Ising model on the NbO net, with J₁, J₄ and J₄′

The infinite NbO net consists of the integer points (x, y, z) with one or two odd coordinates, with metric R² = x² + y² + z². Each site has a spin σ = ±1, and H = Σ J σᵢσⱼ, counting each pair once, with couplings labelled by symmetry class.

class | R² | example | pairs per site
1 | 1 | (1,0,0) to (1,1,0) | 2
4 | 4 | (0,1,0) to (2,1,0), a site at its midpoint | 2
4′ | 4 | (−1,0,0) to (1,0,0), no site at its midpoint | 1

Bound the ground-state energy per site, E₀, for (J₁, J₄, J₄′) = (−3, 1, 1) and (5, 1, 2).

With spatial averages C = ⟨σᵢσⱼ⟩, the energy per site is E = 2J₁C₁ + 2J₄C₄ + J₄′C₄′. An inequality that holds in every state of a small cluster can be averaged over all the cluster's symmetry images. That makes it a linear constraint on these moments in any configuration, periodic or not. Below, a, b, c, … are the values on a cluster's sites, in order, and brackets give the classes of their pairs. Each step adds a constraint that the last optimum violates, and minimizes E again. The steps were picked from a wider search, with the final certificate known.

For (−3, 1, 1), E = −6C₁ + 2C₄ + C₄′. Term by term, E ≥ −9 at the moments (C₁, C₄, C₄′) = (1, −1, −1).
On the straight row a (0,1,0), b (1,1,0), c (2,1,0) [ab, bc in class 1; ac in 4], ⟨(a−b+c)²⟩ = 3 − 4C₁ + 2C₄ ≥ 1, as the sum is odd, so L₁ = 1 − 2C₁ + C₄ ≥ 0. It was −2 at the last optimum; now linear programming gives E ≥ −5 at (1, 1, −1).
On the rectangle a (1,0,0), b (1,1,0), c (−1,1,0), d (−1,0,0) [ab, cd in 1; bc in 4; da in 4′], one of a = b, b = c, c = d, d ≠ a must fail. Their failure rates obey 2(1 − C₁)/2 + (1 − C₄)/2 + (1 + C₄′)/2 ≥ 1, or L₂ = 2 − 2C₁ − C₄ + C₄′ ≥ 0. It was −2; now E ≥ −4 at (1/2, 0, −1).
The certificate is E + 4 = (5/2)L₁ + (1/2)L₂ + (1/2)(1 + C₄′), in which no term is negative. From above, a search of periodic cells suggests σ = −1 only at (1,0,0), (0,1,0), (1,1,0), (1,2,0), (1,3,0), (0,0,1), (1,0,1), (2,0,1), (3,0,1), (0,1,1), (0,1,2), (0,1,3), with periods (2,2,2), (2,−2,2), (−2,2,2) (24-site cell). Per cell 12 of 48, 24 of 48 and 24 of 24 pairs are antiparallel, which matches the optimum, so E₀ = −4.
Relative to the ordering energy (a uniformly random configuration’s energy minus this one’s), 4, the gap went 125%, 25%, 0, and dropping one constraint reopens it to 125% (L₁) or 25% (L₂). For general couplings the multipliers are (2J₄ − J₁)/2 on L₁, (−J₁ − 2J₄)/2 on L₂ and (J₁ + 2J₄ + 2J₄′)/2 on (1 + C₄′). Varying J₄′ alone, the proof holds for J₄′ ≥ 1/2. Below 1/2 the structure is beaten by σ = +1 everywhere, with moments (1, 1, 1).

For (5, 1, 2), E = 10C₁ + 2C₄ + 2C₄′. With L₁ and L₂, E ≥ −14 at (−1, −1, −1).
On the sites of L₁, (a+b+c)² ≥ 1 gives L₃ = 1 + 2C₁ + C₄ ≥ 0. It was −2; now E ≥ −10 at (−1, 1, −1).
On the rectangle a (1,1,0), b (−1,1,0), c (−1,0,0), d (1,0,0) [bc, da in 1; ab in 4; cd in 4′], one of a = b, b ≠ c, c ≠ d, d ≠ a must fail. Their failure rates obey (1 − C₄)/2 + 2(1 + C₁)/2 + (1 + C₄′)/2 ≥ 1, or L₄ = 2 + 2C₁ − C₄ + C₄′ ≥ 0. It was −2; now E ≥ −7 at (−1/2, 0, −1).
The certificate is E + 7 = (7/2)L₃ + (3/2)L₄ + (1/2)(1 + C₄′). Take σ = −1 only at (1,0,0), (0,1,0), (3,1,0), (1,2,0), (0,0,1), (2,0,1), (2,1,1), (1,2,1), (0,3,1), (0,1,2), (1,1,2), (1,0,3), with periods (2,2,2), (2,−2,2), (−2,2,2) (24-site cell). Per cell 36 of 48, 24 of 48 and 24 of 24 pairs are antiparallel, which matches the optimum, so E₀ = −7.
Relative to the ordering energy, 7, the gap went 100%, 43%, 0, and dropping one constraint reopens it to 100% (L₃) or 43% (L₄). The simpler choice of σ = −1 only where x + y + z ≡ 0 mod 2 (6-site cell) has moments (−1, 1, 1), so the certificate's nonzero term is 1 + C₄′ = 2, and it lies (1/2)·2 = 1 above the lower bound.

The searches whose results were kept took 0.5 s.